Inner projections for two particles on a 3-sphere, with Lorentzian repulsion

Two spin-½ fermions on the surface of a 3-sphere in ℝ⁴ have H = −½(∇₁² + ∇₂²) + V, with V = 20/(0.25 + r²) along the chord r, for unit radius. E is the lowest level of symmetry ³Pᵉ, whose states are functions of r times x₁y₂ − x₂y₁.

Bounds are rounded outwards (lower ones down, upper ones up). Gaps come from the printed numbers.

Write the state as f(r) times the free state with orbital momenta 1 and 1. On f, H = 3 + K + V, and means ⟨…⟩ have the weight r⁴(4 − r²)^(3/2) on [0, 2]. Here Krᵏ = ¼k(k + 8) rᵏ − k(k + 3) rᵏ⁻², so Kr² = −10 + 5r² and Kr³ = −18r + (33/4)r³. Its levels are 0, 5, 12, 21, … ⟨Krᵏ⟩ = 0 and ⟨r⟩ = μ = (4096/945)/π ≈ 1.379680 give ⟨r²⟩ = 2, ⟨r³⟩ = (24/11)μ, ⟨r⁴⟩ = 14/3, ⟨r⁵⟩ = (768/143)μ, ⟨r⁶⟩ = 12, ⟨r⁷⟩ = (2048/143)μ and ⟨r⁸⟩ = 33.

Schwarz's inequality gives V ≥ |g⟩⟨g|/⟨g²/V⟩ for any g. Choosing g = (K − ε)f makes this weaker repulsion solvable: it lifts as many of K's levels above ε as the quadratic form G = ⟨fg⟩ + ⟨g²/V⟩ has negative directions. Try f = 1, with Kf = 0 and 1/V = (0.25 + r²)/20:
⟨(0.25 + r²)f²⟩ = ⟨1/4 + r²⟩ = 1/4 + 2 = 9/4.
So G = (9/80)ε² − ε, negative from 0 to 8.889. K's next level is 5, so this proves only E − 3 ≥ 5.

At ε = 8.272, two levels must be lifted:
f = 1 − 0.2r² − 0.13r³
g = −6.272 + 2.34r + 0.6544r² + 0.00286r³
⟨fg⟩ ≈ −0.8411
⟨g²/V⟩ ≈ 0.3253;
f = 1 + 1.5r² + 6.2r³
g = −23.272 − 111.6r − 4.908r² − 0.1364r³
⟨fg⟩ ≈ ⟨−23.272 − 111.6r − 39.816r² − 311.8228r³ − 699.282r⁴ − 30.6342r⁵ − 0.84568r⁶⟩ ≈ −4695.984
⟨g²/V⟩ ≈ ⟨6.769825 + 64.92888r + 185.6168r² + 273.4882r³ + 634.8316r⁴ + 55.10745r⁵ + 2.72688r⁶ + 0.06694512r⁷ + 0.000930248r⁸⟩ ≈ 4695.797.
G ≈ [[−0.5158, 0.00627], [0.00627, −0.187]] is negative definite, so E − 3 ≥ 8.272. Bazley's projection on 1, 2, 4, 8 and 16 of K's eigenfunctions gives 5.000, 8.259, 8.272260, 8.272301363 and 8.272301416.

Building f from the first n of 1, r², r³, …, with Rayleigh–Ritz in the same, encloses E − 3. Gaps are relative to V's shift of this level, about 8.27.
n | lower | upper | gap | time
2 | 8.259 | 8.313 | 0.65% | 10 ms
3 | 8.272286 | 8.272321 | 0.00042% | 60 ms
4 | 8.2722991 | 8.2723032 | 5.0×10⁻⁵% | 10 ms
6 | 8.272301374 | 8.272301433 | 7.1×10⁻⁷% | 30 ms
So, with Bazley's lower bound, 11.272301416 ≤ E ≤ 11.272301433.